A Peierls distortion of the Hubbard model on the chain of edge-sharing hexagons at n = 1

Spin-½ electrons move on an infinite one-dimensional lattice with sites A, B, C and D in each cell. Each cell's bonds, with the far end's cell offset in brackets, are of two types:
  α (legs): A–B, C–D, B–A(1), D–C(1), with t = 1
  β (rungs): A–C, with t = 0.5
Coordination numbers are 3 for A and C, and 2 for B and D.

  H = −Σ_bonds t T_ij + Σ_sites (U/2) q_i²,

with T_ij = Σ_σ (c†_iσ c_jσ + h.c.) and q_i = n_i − 1. Here U = 4. There is n = 1 electron per site, and e is the ground-state energy per site. A static distortion multiplies t by 1 + u on A–B and D–C(1), and by 1 − u on C–D and B–A(1), at an elastic cost Ku² per site, with |u| ≤ 1. For which K does the minimum of Φ = e(u) + Ku² provably lie at u ≠ 0, and where?

Bounds on e, Φ and |u| are rounded outwards (lower ones down, upper ones up), and the limits on K down. Gaps come from the printed numbers.

Lower bounds come from Anderson's argument. In a symmetry-averaged state equivalent terms have equal means, so one cell of H has the same mean as any cluster operator h with the same total coefficient for each type of term. That mean is at least the lowest level of h over all particle numbers. The equivalent sites are A ~ C and B ~ D. At u ≠ 0 only the symmetries that keep the distortion count, so some types split. The coefficients are optimized on the sites B0 A1 B1 C1, and then on D0 A1 B1 C1 D1 A2 B2 C2, there with T_ij and S_i·S_j allowed on further pairs (S_i the spin at i), in 4 s a point. Sites are named by position, so B1 is site B of cell 1. Upper bounds are from matrix-product states of bond dimension up to 56. The gap between the two is given relative to the energy 0.591 that the undistorted trial state gains over uncorrelated sites, filled at random so as to minimize just the on-site terms. These have energy 0.

At u = 0, with sites numbered from 1 as listed, the coefficients on four sites round to
  h = −4(T_12 + T_23)/2 − 0.5 T_24 + 4.02 q_2² − 0.02 q_4² + 4(q_1² + q_3²)/2.
With 0, 1, 2, … electrons the lowest levels are about 8.00, 1.96, −1.88, −3.121, −3.118, −3.121, −1.88, 1.96, 8.00. The proved minimum gives e ≥ −3.1215/4 ≥ −0.781. A separate certificate, not shown, has less rounded coefficients, and its own minimum over all particle numbers gives −0.780.

At u = 0.5, the coefficients on four sites round to
  h = −3 T_23 − T_12 − 0.5 T_24 + 4 q_2² + 4 q_3².
The levels are about 8.00, 0.91, −3.484, −3.520, −3.520, −3.520, −3.484, 0.91, 8.00. The proved minimum gives e ≥ −3.5204/4 ≥ −0.881.

The table's other lower bounds, including all those on 8 sites, come from separate certificates that are not shown. Unless stated otherwise, what follows uses the better lower bound in each row.
u | lower bound, 4 sites | lower bound, 8 sites | upper bound | gap
0 | −0.780 | −0.699 | −0.591 | 18%
0.1 | −0.782 | −0.708 | – | –
0.2 | −0.788 | −0.731 | −0.661 | 12%
0.3 | −0.802 | −0.767 | −0.715 | 8.8%
0.4 | −0.834 | −0.814 | −0.777 | 6.3%
0.5 | −0.881 | −0.870 | −0.845 | 4.2%
0.6 | −0.939 | −0.934 | −0.918 | 2.7%
0.8 | −1.081 | −1.080 | −1.076 | 0.68%
1 | −1.249 | −1.249 | – | –

The lattice distorts if some trial state has Φ below the lower bound at u = 0:
  u = 0.2: −0.661 is too high
  u = 0.3: (−0.699 + 0.715)/0.3² proves it for K < 0.177
  u = 0.4: (−0.699 + 0.777)/0.4² proves it for K < 0.487
  u = 0.5: (−0.699 + 0.845)/0.5² proves it for K < 0.584
  u = 0.6: (−0.699 + 0.918)/0.6² proves it for K < 0.608
  u = 0.8: (−0.699 + 1.076)/0.8² proves it for K < 0.589
So u ≠ 0 for every K < 0.608. The bound from four sites would reach K < 0.462. If the trial energy at u = 0 were exact, the limit would be 1.750.

A symmetry reverses u, and e is concave in u since H is linear in it. So between grid points e lies above the chords of the lower bounds. At K = 0.49 the best trial state has Φ ≤ −1.076 + 0.49 × 0.8² ≤ −0.762.
range of u | slope of the chord | Φ is at least | verdict
0 to 0.1 | −0.09 | −0.704 | excluded
0.1 to 0.2 | −0.23 | −0.712 | excluded
0.2 to 0.3 | −0.36 | −0.723 | excluded
0.3 to 0.4 | −0.47 | −0.736 | excluded
0.4 to 0.5 | −0.56 | −0.748 | excluded
0.5 to 0.6 | −0.64 | −0.758 | excluded
0.6 to 0.8 | −0.73 | −0.768 | possible
0.8 to 1 | −0.845 | −0.769 | possible
Solving for the crossings, and rounding outwards, leaves 0.63 ≤ |u| ≤ 0.98.

At K = 0.33, u = 0.8 gives Φ ≤ −0.864, which leaves 0.77 ≤ |u| ≤ 1. At K = 1, u = 0.3 gives Φ ≤ −0.625, which leaves |u| ≤ 0.49. At K = 3, u = 0 gives Φ ≤ −0.591, which leaves |u| ≤ 0.23.